Temple and Lehmann bounds for a Cornell potential with a softened coupling for bottom–charm mesons in the p wave

In the continuum in three dimensions, H = −0.4∇² + V(r), in GeV and GeV⁻¹, for a reduced mass of 1.25, with V(r) = −0.6(1 − e^(−4r))/r + 0.16r. Bound the lowest level E with ℓ = 1, using N-term polynomials in r times r² e^(−0.9r) or in r² times r² e^(−0.175r²) as reduced radial functions. Errors are relative to the kinetic energy.

Bounds are rounded outwards (lower ones down, upper ones up), and Temple's parameter ρ is rounded down. Errors and the gap come from the printed numbers.

Temple's bound, E ≥ ⟨H⟩ − σ²/(ρ − ⟨H⟩) with σ² = ⟨H²⟩ − ⟨H⟩², follows from (H − E)(H − ρ) ≥ 0. It needs a ρ above ⟨H⟩ and no higher than the rest of this sector's spectrum. Interval arithmetic shows V + 0.8/r² ≥ 1.2798 + 0.0160704/sinh²(0.2r) − 1.37984 sech²(0.2r). That Pöschl–Teller potential, a constant plus 0.4[α²s(s − 1)/sinh²(αr) − α²b(b + 1) sech²(αr)] with α = 0.2, s = 1.62 and b = 8.8, adds 0.4[−α²(b − s − 2n)²] to that constant for n nodes. It therefore has its second level at 1.2798 + 0.4[−(0.2·5.18)²] ≈ 0.8505, so take ρ = 0.85. For reference, node counting gives 0.48285561 < E < 0.48285562, with a kinetic energy near 0.339. The tables give the N-term Ritz upper bound, that state's variance and Temple bound, and Lehmann's lower bound. Brackets give errors from the middle of the node count's interval.

For u = r² e^(−0.9r), Hu/u = 0.84/r − 0.324 + 0.16r + 0.6e^(−4r)/r. ⟨1/r⟩ = 9/20 = 0.45, ⟨r⟩ = 25/9 ≈ 2.77778 and ⟨e^(−4r)/r⟩ = 59049/14145620 ≈ 0.00417437, so ⟨H⟩ ≈ 0.500949. The square is 0.7056/r² − 0.54432/r + 0.373776 − 0.10368r + 0.0256r² + 1.008e^(−4r)/r² − 0.3888e^(−4r)/r + 0.192e^(−4r) + 0.36e^(−8r)/r², so ⟨H²⟩ ≈ 0.190512 − 0.244944 + 0.373776 − 0.288000 + 0.237037 + 0.008135 − 0.001623 + 0.000553 + 0.000602 ≈ 0.27605 and σ² ≈ 0.02510. Temple subtracts 0.02510/0.3491 ≈ 0.07190.
With u normalized and ru added, the matrices of 1, H and H² are S ≈ [[1, 2.77778], [2.77778, 9.25926]], H ≈ [[0.500949, 1.42321], [1.42321, 5.49614]] and G ≈ [[0.276048, 0.744362], [0.744362, 3.63978]]. From the unrounded entries, Ritz's equation is λ² − 1.44364λ + 0.471590 ≈ 0. Lehmann's bound, the best Temple bound in the span, is the root below ρ of det(G − ρH − λ(H − ρS)), here λ² − 3.08588λ + 1.21774 ≈ 0.
N | Ritz | its σ² | its Temple bound | Lehmann
1 | 0.501 (5.4%) | 0.0251 | 0.429 (16%) | 0.429 (16%)
2 | 0.500 (5.1%) | 0.0312 | 0.410 (21%) | 0.464 (5.6%)
3 | 0.4867 (1.1%) | 0.00505 | 0.472 (3.2%) | 0.4813 (0.46%)
4 | 0.48309 (0.069%) | 0.000604 | 0.4814 (0.43%) | 0.48228 (0.17%)
6 | 0.482919 (0.019%) | 0.000134 | 0.48255 (0.090%) | 0.48270 (0.046%)
8 | 0.4828619 (0.0019%) | 0.0000756 | 0.48265 (0.061%) | 0.482783 (0.021%)
At N = 8 (0.1 s), the Ritz state's innermost 1% of probability carries 85% of σ², and its outermost 1% carries 3%. The node count's ρ = 0.87 would take Lehmann's bound to 0.482844 (0.0034%).

For u = r² e^(−0.175r²), Hu/u = −0.6/r + 0.7 + 0.16r − 0.049r² + 0.6e^(−4r)/r. ⟨1/r⟩ = 2√35/(15√π) ≈ 0.445039, ⟨r⟩ = 16√35/(21√π) ≈ 2.54308, ⟨r²⟩ = 50/7 ≈ 7.14286 and ⟨e^(−4r)/r⟩ ≈ 0.00177968, so ⟨H⟩ ≈ 0.490937. The square is 0.36/r² − 0.84/r + 0.298 + 0.2828r − 0.043r² − 0.01568r³ + 0.002401r⁴ − 0.72e^(−4r)/r² + 0.84e^(−4r)/r + 0.192e^(−4r) − 0.0588r e^(−4r) + 0.36e^(−8r)/r², so ⟨H²⟩ ≈ 0.08400000 − 0.37383255 + 0.29800000 + 0.71918261 − 0.30714286 − 0.34178976 + 0.17150000 − 0.00196175 + 0.00149493 + 0.00028944 − 0.00009146 + 0.00014402 ≈ 0.2497926 and σ² ≈ 0.008773. Temple subtracts 0.008773/0.3591 ≈ 0.02443.
Adding r²u gives S ≈ [[1, 7.14286], [7.14286, 71.4286]], H ≈ [[0.490937, 3.46274], [3.46274, 43.2103]] and G ≈ [[0.249793, 1.72005], [1.72005, 29.6502]]. From the unrounded entries, Ritz's equation is λ² − 1.41167λ + 0.451927 ≈ 0. Lehmann's is λ² − 1.74661λ + 0.597249 ≈ 0.
N | Ritz | its σ² | its Temple bound | Lehmann
1 | 0.4910 (2.4%) | 0.00877 | 0.466 (5.0%) | 0.466 (5.0%)
2 | 0.4908 (2.3%) | 0.00867 | 0.466 (5.0%) | 0.466 (5.0%)
3 | 0.48422 (0.40%) | 0.00328 | 0.4752 (2.3%) | 0.4774 (1.6%)
4 | 0.48393 (0.32%) | 0.00281 | 0.4762 (2.0%) | 0.4774 (1.6%)
6 | 0.48319 (0.099%) | 0.001394 | 0.4793 (1.0%) | 0.4800 (0.84%)
8 | 0.48301 (0.046%) | 0.000814 | 0.4807 (0.64%) | 0.4810 (0.55%)
At N = 8 (2.0 s), the Ritz state's innermost 1% of probability carries 62% of σ², and its outermost 1% carries 5%.

With ρ = 0.85, the tables give at best 0.482783 ≤ E ≤ 0.4828619, a gap of 0.023%.